Building the Kantorovich potential of four dipoles on 7 sites of a square lattice

A finite lattice model has four dipoles, at most one per site. The sites are A (0,0), B (1,0), C (0,1), D (1,1), E (0,2), F (1,2), G (0,3):

  A B
  C D
  E F
  G

The dipolar pair energy 400/r³ is rounded to w = 400, 141, 50, 36, 15, 13 at squared distances r² = 1, 2, 4, 5, 9, 10. The mean occupations are ρ = A 0.3, B 0.3, C 0.7, D 0.45, E 0.95, F 0.65, G 0.65. A plan is a mixture of configurations (lists of occupied sites) with these means, and V is the least mean repulsion of any plan. No quantum state with these occupations has less.

The pair energies are
    B   C   D   E   F   G
A 400 400 141  50  36  15
B     141 400  36  50  13
C         400 400 141  50
D             141 400  36
E                 400 400
F                     141

Given any potential u on the sites, call a configuration's repulsion minus its sum of u its net energy. If c is the lowest of the 35 net energies, averaging gives V ≥ c + Σ u_i ρ_i. Start from the Hartree potential Σ_{j≠i} w_ij ρ_j, rounded: u = A 544, B 474, C 846, D 860, E 889, F 776, G 531. The lowest is BCFG, with c = 536 − 474 − 846 − 776 − 531 = −2091, so V ≥ −2091 + 2978.7 = 887.7.

If every lowest configuration has at most k dipoles in a set S, but ρ(S) > k, raising u on S by δ gains δ(ρ(S) − k), until a fuller configuration ties. Each step scans many sets for an S with a large gain. It lists the configurations that are lowest, then one that ties with them soonest and its present net energy.
1. S = CE has ρ = 1.65 but gets 1 from BCFG. BCEF has 2 there, at 1168 − 474 − 846 − 889 − 776 = −1817, so δ = 274. Now u = (544, 474, 1120, 860, 1163, 776, 531), c = −2365, V ≥ 1065.8.
2. S = EFG has ρ = 2.25 but gets 2 from BCEF, BCFG. CEFG has 3 there, at 1532 − 1120 − 1163 − 776 − 531 = −2058, so δ = 307. Now u = (544, 474, 1120, 860, 1470, 1083, 838), c = −2979, V ≥ 1142.55.
3. S = D has ρ = 0.45 but gets none from BCEF, BCFG, CEFG. ADEG has 1 there, at 783 − 544 − 860 − 1470 − 838 = −2929, so δ = 50. Now u = (544, 474, 1120, 910, 1470, 1083, 838), c = −2979, V ≥ 1165.05.
4. S = DF has ρ = 1.1 but gets 1 from ADEG, BCEF, BCFG, CEFG. ADEF has 2 there, at 1168 − 544 − 910 − 1470 − 1083 = −2839, so δ = 140. Now u = (544, 474, 1120, 1050, 1470, 1223, 838), c = −3119, V ≥ 1179.05.
5. S = CD has ρ = 1.15 but gets 1 from ADEF, ADEG, BCEF, BCFG, CEFG. CDFG has 2 there, at 1168 − 1120 − 1050 − 1223 − 838 = −3063, so δ = 56. Now u = (544, 474, 1176, 1106, 1470, 1223, 838), c = −3175, V ≥ 1187.45.
6. S = CDE has ρ = 2.1 but gets at most 2 from ADEF, ADEG, BCEF, BCFG, CDFG, CEFG. CDEG has 3 there, at 1427 − 1176 − 1106 − 1470 − 838 = −3163, so δ = 12. Now u = (544, 474, 1188, 1118, 1482, 1223, 838), c = −3199, V ≥ 1188.65.

The lowest configurations can now be mixed into ρ, and such a plan attains the bound:
probability | configuration | repulsion | sum of u
0.3 | BCEF | 141 + 36 + 50 + 400 + 141 + 400 = 1168 | 4367
0.25 | ADEG | 141 + 50 + 15 + 141 + 36 + 400 = 783 | 3982
0.25 | CEFG | 400 + 141 + 50 + 400 + 400 + 141 = 1532 | 4731
0.1 | CDEG | 400 + 400 + 50 + 141 + 36 + 400 = 1427 | 4626
0.05 | ADEF | 141 + 50 + 36 + 141 + 400 + 400 = 1168 | 4367
0.05 | CDFG | 400 + 141 + 50 + 400 + 36 + 141 = 1168 | 4367
Hence V = 0.3·1168 + 0.25·783 + 0.25·1532 + 0.1·1427 + 0.05·1168 + 0.05·1168 = 1188.65, which is 301.02 below the mean field, Σ_{i<j} w_ij ρ_i ρ_j = 1489.67. Relative to that 301.02, the gap was 99.977% initially, 41% after step 1, 7.8% after step 3 and 0.40% after step 5.